Casimir inequalities for a spin-(1, ½, ½, ½, ½) Heisenberg strip with five sites and three squares per cell

Each cell n ∈ ℤ has spins aₙ, bₙ, cₙ, dₙ and fₙ of lengths 1, ½, ½, ½ and ½ (ħ = 1), and

H = Σₙ [4 (aₙ·bₙ + aₙ·dₙ + dₙ·aₙ₊₁) + 6 (bₙ·cₙ + bₙ·fₙ) + 3 (cₙ·dₙ + dₙ·fₙ)].

Bound the ground-state energy per cell, e, in exact rationals by adding angular momenta.

Bounds and percentage ranges are rounded outwards (lower ends down, upper ends up), but a fraction's decimal after ≈ is rounded to the nearest. The gap and percentages come from the printed bounds.

Averaged over n, let x = ⟨aₙ·bₙ⟩, y = ⟨aₙ·dₙ⟩, z = ⟨bₙ·cₙ + bₙ·fₙ⟩/2, u = ⟨cₙ·dₙ + dₙ·fₙ⟩/2 and v = ⟨dₙ·aₙ₊₁⟩, so that e = 4x + 4y + 12z + 6u + 4v. A block here is two groups of spins, with one coupling inside each and one between them. The pairs in a group of total length A add up to [A(A + 1) − Σs(s + 1)]/2, and groups of lengths A ≥ B have a scalar product in [−B(A + 1), AB]. A block's lowest level, averaged over its images under the lattice's symmetries, is a linear inequality on the means, and a linear program combines these.

Single bonds give x ≥ −1, y ≥ −1, z ≥ −3/4, u ≥ −3/4 and v ≥ −1, so e ≥ −4 − 4 − 9 − 9/2 − 4 = −51/2 = −25.5.

Blocks of three spins:
- b₁·(a₁ + c₁) ≥ −½×(3/2 + 1), so x + z ≥ −5/4 (the last optimum had −7/4).
- d₁·(a₁ + a₂) ≥ −½×(2 + 1), so y + v ≥ −3/2 (was −2).
- b₁·(c₁ + f₁) ≥ −½×(1 + 1), so z ≥ −1/2 (was −3/4).
- d₁·(c₁ + f₁) ≥ −½×(1 + 1), so u ≥ −1/2 (was −3/4).
Then e = 4(x + z) + 4(y + v) + 8z + 6u ≥ −5 − 6 − 4 − 3 = −18. An optimal point is x = −3/4, y = −3/4, z = −1/2, u = −1/2, v = −3/4.

Blocks of four spins:
- b₁·(a₁ + c₁ + f₁) ≥ −½×(2 + 1), so x + 2z ≥ −3/2 (was −7/4).
- d₁·(a₁ + c₁ + f₁) ≥ −½×(2 + 1), so y + 2u ≥ −3/2 (was −7/4).
- d₁·(a₁ + c₁ + a₂) ≥ −½×(5/2 + 1), so y + u + v ≥ −7/4 (was −2).
- d₁·(c₁ + f₁ + a₂) ≥ −½×(2 + 1), so 2u + v ≥ −3/2 (was −7/4).
Then e = 4(x + 2z) + (2/3)(y + 2u) + (10/3)(y + u + v) + 4z + (2/3)(2u + v) ≥ −6 − 1 − 35/6 − 2 − 1 = −95/6 ≈ −15.8333. An optimal point is x = −1/2, y = −2/3, z = −1/2, u = −5/12, v = −2/3.

Blocks of five spins:
- d₁·(a₁ + c₁ + f₁ + a₂) ≥ −½×(3 + 1), so y + 2u + v ≥ −2 (was −13/6).
Then e = 4(x + 2z) + 2(y + u + v) + 2(y + 2u + v) + 4z ≥ −6 − 7/2 − 4 − 2 = −31/2 = −15.5. An optimal point is x = −1/2, y = −1/2, z = −1/2, u = −1/4, v = −1. Such blocks of six gain nothing in x, y, z, u and v alone.

All two-group blocks of up to six among seven consecutive spins (ordered a₁, b₁, c₁, d₁, f₁, a₂, …), with 22 unknowns, stay at −31/2.

From above, take products of blocks in which two groups at full length are coupled to their least total spin. The projection theorem gives the moments, and a bond between blocks has their product. Periods of 1 and 2 cells were searched.
- Single spins, repeated every cell: point a₁, c₁, f₁ up and b₁, d₁ down. Then x = −1/2, y = −1/2, z = −1/4, u = −1/4 and v = −1/2, so e ≤ −21/2 = −10.5.
- Pairs: nothing lower was found.
- Up to five spins, repeated every cell: couple a₁ + c₁ + f₁ (spin 2) with b₁ + d₁ (spin 1) to total spin 1, pointing up, so that, for example, ⟨a₁·b₁⟩ = −3/4, ⟨b₁·c₁⟩ = −3/8, ⟨aᶻ₁⟩ = 3/4, ⟨cᶻ₁⟩ = 3/8 and ⟨bᶻ₁⟩ = −1/4. Then x = −3/4, y = −3/4, z = −3/8, u = −3/8 and v = −3/16, so e ≤ −27/2 = −13.5.

Numerically, weighted clusters of 11 spins certify e ≥ −14.711 (0.4 s for the best cluster tried), and a matrix-product state of bond dimension 32 certifies e ≤ −14.608 (1 s). The gap between the rational bounds −31/2 and −27/2 is 2.00, about 14% of |e| ≈ 14.608. By the numerical bounds, the rational lower bound's own error is 39 to 45% of that gap.

The matrix-product state has x = −0.5896, y = −0.6796, z = −0.4337, u = −0.3024 and v = −0.6281 (uncertified). Its excess over −31/2 is the sum of each inequality's slack times its multiplier:

inequality | slack | multiplier | product
x + 2z ≥ −3/2 | 0.0430 | 4 | 0.1720
y + u + v ≥ −7/4 | 0.1399 | 2 | 0.2798
y + 2u + v ≥ −2 | 0.0875 | 2 | 0.1750
z ≥ −1/2 | 0.0663 | 4 | 0.2652

These products, from the rounded means, add up to 0.8920.

With coupling J on the x, y and v bonds, e = Jx + Jy + 12z + 6u + Jv. The inequalities above give:

J | optimal x, y, z, u, v | e ≥
0 to 3 | −1/2, −1/2, −1/2, −1/2, −1/2 | −9 − (3/2)J
3 to 6 | −1/2, −1/2, −1/2, −1/4, −1 | −15/2 − 2J
6 to 24 | −1, −1/2, −1/4, −1/4, −1 | −9/2 − (5/2)J